Density-matrix bounds for HBS as S–B–H bends, (6e, 5o)

The model geometry is linear, with these bond lengths in Å: B–S 1.61; B–H 1.19. From there the angle S–B–H is set to θ = 90°, 105°, 120°, 135°, 150°, 165° and 180°. At each point H is the Coulomb Hamiltonian of 6 electrons in the 5 natural orbitals of a ¹A′ CASSCF/cc-pVDZ solution, with 8 inner orbitals (7 a′, 1 a″) kept full. This finite model is defined by its integrals in double precision, and its lower bounds say nothing about the continuum.

Orbitals at 165° (Cs labels; main atomic weights):
1 (a′): on S; S 3p 58%, S 3s 28%
2 (a″): π(B–S); S 3p 73%, B 2p 26%
3 (a′): in-plane π(B–S); S 3p 71%, B 2p 24%
4 (a′): in-plane π*(B–S); B 2p 62%, S 3p 26%
5 (a″): π*(B–S); B 2p 65%, S 3p 25%, non-valence 10%

E(θ) is H's lowest singlet eigenvalue, in millihartree (mEh) from −422.810 hartree. The correlation energy will mean its depth below the restricted Hartree–Fock solution of H that is reached from Φ, the closed-shell determinant of these orbitals with most weight in that state. How do the lower bounds hold up along this path, and do MP2 or coupled cluster fall below them?

Energy bounds are rounded outwards (lower ones down, upper ones up), and MP2, CCSD and CCSD(T) energies towards E. The bounds' gaps, and the percentages that follow, come from the printed numbers.

⟨H⟩ is linear in the one- and two-electron density matrices (the moments), so its minimum under conditions that every state obeys is a lower bound, here certified in interval arithmetic. The minimizing moments are called the optimum. With annihilators a, occupations n = a†a and their total N, ⟨B†B⟩ ≥ 0 for any linear combination B of monomials aa (D), a†a† (Q) or a†a (G). For aaa (T1) or a†aa (T2), the three-electron terms cancel in ⟨B†B + BB†⟩ ≥ 0. The moments are spin-invariant, and obey the sum rules ⟨X(N − 6)⟩ = ⟨XS_z⟩ = 0 for X = 1 or a†a.

Full CI gives the trial state Ψ (¹A′), which is numerically exact, so the gaps below are the lower bounds' own slack.
θ | natural occupations | weight of Φ | correlation energy | E ≤
90° | 1.99 1.95 1.84 0.16 0.05 | 0.90 | 66.4 | 45.594
105° | 1.99 1.95 1.88 0.12 0.05 | 0.92 | 61.5 | 16.779
120° | 1.99 1.95 1.91 0.09 0.05 | 0.93 | 56.3 | −7.632
135° | 1.99 1.95 1.93 0.07 0.05 | 0.94 | 52.3 | −26.656
150° | 1.99 1.96 1.94 0.06 0.05 | 0.95 | 49.2 | −39.955
165° | 1.99 1.96 1.95 0.05 0.05 | 0.95 | 47.0 | −47.584
180° | 1.99 1.96 1.96 0.05 0.05 | 0.95 | 46.1 | −49.952

Lower bounds, with each gap as a share of the correlation energy:
θ | DQ | DQG | DQG+T1 | DQG+T1+T2
90° | −86.9 (200%) | 42.29 (5.0%) | 43.859 (2.6%) | 45.423 (0.26%)
105° | −112.5 (210%) | 13.89 (4.7%) | 15.072 (2.8%) | 16.541 (0.39%)
120° | −130.3 (218%) | −10.02 (4.2%) | −9.156 (2.7%) | −7.911 (0.50%)
135° | −142.0 (221%) | −28.614 (3.7%) | −27.978 (2.5%) | −26.941 (0.54%)
150° | −148.5 (221%) | −41.615 (3.4%) | −41.104 (2.3%) | −40.233 (0.57%)
165° | −150.3 (219%) | −49.037 (3.1%) | −48.608 (2.2%) | −47.860 (0.59%)
180° | −149.5 (216%) | −51.255 (2.8%) | −50.925 (2.1%) | −50.229 (0.60%)
mean seconds | 0.05 | 0.1 | 0.2 | 0.4

Next is the DQG optimum, uncertified. An eigenvalue is the least value of a condition's mean square over B with coefficients of norm 1 (– if above −10⁻⁵).
θ | DQG gap | largest difference from Ψ's occupations | T1 eigenvalue | T2 eigenvalue | gap closed by T1
90° | 3.304 | 0.013 | −0.0064 | −0.0095 | 47%
105° | 2.889 | 0.013 | −0.0048 | −0.0081 | 41%
120° | 2.388 | 0.010 | −0.0040 | −0.0064 | 36%
135° | 1.958 | 0.0079 | −0.0035 | −0.0056 | 32%
150° | 1.660 | 0.0056 | −0.0028 | −0.0047 | 31%
165° | 1.453 | 0.0044 | −0.0021 | −0.0037 | 30%
180° | 1.303 | 0.0040 | −0.0013 | −0.0023 | 25%

At 90°, where the DQG gap is largest in mEh, Ψ has the leading weights |22200⟩ 0.897, |22020⟩ 0.065, |21111⟩ 0.021 (digits are occupations of that point's natural orbitals, in order). The DQG optimum violates T2, for example on orbitals 2 [π(B–S)], 3 [in-plane π(B–S)] and 5 [π*(B–S)]. Take B₁ = a†₅↓a₅↑a₂↑ and B₂ = a†₃↓a₃↑a₂↑ (braces are anticommutators).
rounded mean of | Ψ | DQG
{B₁†, B₁} = n₂↑n₅↑(1−n₅↓) + (1−n₂↑)(1−n₅↑)n₅↓ = n₅↓ + n₂↑n₅↑ − n₂↑n₅↓ − n₅↑n₅↓ | 0.0036 | 0.0026
{B₂†, B₂} = n₂↑n₃↑(1−n₃↓) + (1−n₂↑)(1−n₃↑)n₃↓ | 0.0043 | 0.0023
{B₁†, B₂} = [n₂↑ + (1−n₂↑)]a†₃↓a†₅↑a₅↓a₃↑ = a†₃↓a†₅↑a₅↓a₃↑ | 0.0035 | 0.0049
In the last column the cross term's size exceeds the Cauchy–Schwarz limit √(0.0026×0.0023) = 0.0024. For B = B₁ − B₂, ⟨B†B + BB†⟩ = 0.0026 + 0.0023 − 2×0.0049 = −0.0049, against 0.0009 in Ψ. Alone, this 2×2 block gives E ≥ 42.51, closing 6.7% of the gap.

That optimum also violates T1, for example on orbitals 3 [in-plane π(B–S)], 4 [in-plane π*(B–S)] and 5 [π*(B–S)]. Take B₁ = a₅↓a₄↑a₃↑ and B₂ = a₅↑a₄↑a₃↓.
rounded mean of | Ψ | DQG
{B₁†, B₁} = n₃↑n₄↑n₅↓ + (1−n₃↑)(1−n₄↑)(1−n₅↓) = 1 − n₃↑ − n₄↑ − n₅↓ + n₃↑n₄↑ + n₃↑n₅↓ + n₄↑n₅↓ | 0.0038 | 0.0035
{B₂†, B₂} = n₃↓n₄↑n₅↑ + (1−n₃↓)(1−n₄↑)(1−n₅↑) | 0.0042 | 0.0028
{B₁†, B₂} = [n₄↑ + (1−n₄↑)]a†₃↑a†₅↓a₅↑a₃↓ = a†₃↑a†₅↓a₅↑a₃↓ | 0.0035 | 0.0049
In the last column the cross term's size exceeds the Cauchy–Schwarz limit √(0.0035×0.0028) = 0.0031. For B = B₁ − B₂, ⟨B†B + BB†⟩ = 0.0035 + 0.0028 − 2×0.0049 = −0.0035, against 0.0010 in Ψ. Alone, this 2×2 block gives E ≥ 42.40, closing 3.3% of the gap.

At 165°, Ψ has the leading weights |22200⟩ 0.951, |21111⟩ 0.018, |22020⟩ 0.013. The DQG optimum violates T2, for example on orbitals 2 [π(B–S)], 3 [in-plane π(B–S)], 4 [in-plane π*(B–S)] and 5 [π*(B–S)]. Take B₁ = a†₃↓a₄↑a₂↑ and B₂ = a†₄↓a₅↑a₄↑.
rounded mean of | Ψ | DQG
{B₁†, B₁} = n₂↑(1−n₃↓)n₄↑ + (1−n₂↑)n₃↓(1−n₄↑) = n₃↓ − n₂↑n₃↓ + n₂↑n₄↑ − n₃↓n₄↑ | 0.0251 | 0.0269
{B₂†, B₂} = n₄↑(1−n₄↓)n₅↑ + (1−n₄↑)n₄↓(1−n₅↑) | 0.0058 | 0.0051
{B₁†, B₂} = −[n₄↑ + (1−n₄↑)]a†₂↑a†₄↓a₅↑a₃↓ = −a†₂↑a†₄↓a₅↑a₃↓ | −0.0119 | −0.0127
In the last column the cross term's size exceeds the Cauchy–Schwarz limit √(0.0269×0.0051) = 0.0117. For B = B₁ + 2B₂, ⟨B†B + BB†⟩ = 0.0269 + 4×0.0051 − 4×0.0127 = −0.0035, against 0.0007 in Ψ. Alone, this 2×2 block gives E ≥ −49.002, closing 2.4% of the gap.

That optimum also violates T1, for example on orbitals 3 [in-plane π(B–S)], 4 [in-plane π*(B–S)] and 5 [π*(B–S)]. Take B₁ = a₅↑a₄↑a₃↓ and B₂ = a₅↓a₄↑a₃↑.
rounded mean of | Ψ | DQG
{B₁†, B₁} = n₃↓n₄↑n₅↑ + (1−n₃↓)(1−n₄↑)(1−n₅↑) = 1 − n₃↓ − n₄↑ − n₅↑ + n₃↓n₄↑ + n₃↓n₅↑ + n₄↑n₅↑ | 0.0058 | 0.0053
{B₂†, B₂} = n₃↑n₄↑n₅↓ + (1−n₃↑)(1−n₄↑)(1−n₅↓) | 0.0011 | 0.0012
{B₁†, B₂} = [n₄↑ + (1−n₄↑)]a†₃↓a†₅↑a₅↓a₃↑ = a†₃↓a†₅↑a₅↓a₃↑ | 0.0023 | 0.0031
In the last column the cross term's size exceeds the Cauchy–Schwarz limit √(0.0053×0.0012) = 0.0025. For B = B₁ − 2B₂, ⟨B†B + BB†⟩ = 0.0053 + 4×0.0012 − 4×0.0031 = −0.0023, against 0.0010 in Ψ. Alone, this 2×2 block gains next to nothing.

At 180°, Ψ has the leading weights |22200⟩ 0.952, |21111⟩ 0.018, |20220⟩ 0.012. The DQG optimum violates T2, for example on orbitals 2, 3 [π(B–S)] and 5 [π*(B–S)]. Take B₁ = a†₂↓a₅↓a₃↑ and B₂ = a†₂↑a₅↑a₃↑.
rounded mean of | Ψ | DQG
{B₁†, B₁} = (1−n₂↓)n₃↑n₅↓ + n₂↓(1−n₃↑)(1−n₅↓) = n₂↓ − n₂↓n₃↑ − n₂↓n₅↓ + n₃↑n₅↓ | 0.0061 | 0.0046
{B₂†, B₂} = (1−n₂↑)n₃↑n₅↑ + n₂↑(1−n₃↑)(1−n₅↑) | 0.0013 | 0.0008
{B₁†, B₂} = −[n₃↑ + (1−n₃↑)]a†₂↑a†₅↓a₅↑a₂↓ = −a†₂↑a†₅↓a₅↑a₂↓ | −0.0023 | −0.0032
In the last column the cross term's size exceeds the Cauchy–Schwarz limit √(0.0046×0.0008) = 0.0019. For B = B₁ + 2B₂, ⟨B†B + BB†⟩ = 0.0046 + 4×0.0008 − 4×0.0032 = −0.0050, against 0.0021 in Ψ. Alone, this 2×2 block, the better of two tried, gives E ≥ −51.221, closing 2.6% of the gap.

MP2, CCSD (iterated from the CISD amplitudes) and CCSD(T) are floating-point values for the same H, on the restricted Hartree–Fock solution that Φ relaxes to.
θ | HOMO–LUMO gap (hartree) | MP2 | CCSD | CCSD(T)
90° | 0.41 | 65.5 | 47.30 | 46.03
105° | 0.45 | 33.0 | 18.43 | 17.20
120° | 0.49 | 6.0 | −6.17 | −7.25
135° | 0.53 | −14.5 | −25.44 | −26.32
150° | 0.57 | −28.8 | −38.94 | −39.67
165° | 0.59 | −37.0 | −46.70 | −47.33
180° | 0.60 | −39.5 | −49.11 | −49.71
All the values shown lie above the upper bounds, and so above E.

One point's lower bound and another's upper bound enclose E(90°) − E(180°), which the trial energies put at 95.546.
conditions | at least | at most | width over that
DQG | 42.29 − (−49.952) = 92.242 | 45.594 − (−51.255) = 96.849 | 4.8%
DQG+T1 | 43.859 − (−49.952) = 93.811 | 45.594 − (−50.925) = 96.519 | 2.8%
DQG+T1+T2 | 45.423 − (−49.952) = 95.375 | 45.594 − (−50.229) = 95.823 | 0.47%
DQG proves that 180° is the lowest of these points in this orbital space, whereas DQ cannot rule out 90°, 105°, 120°, 135°, 150° or 165°.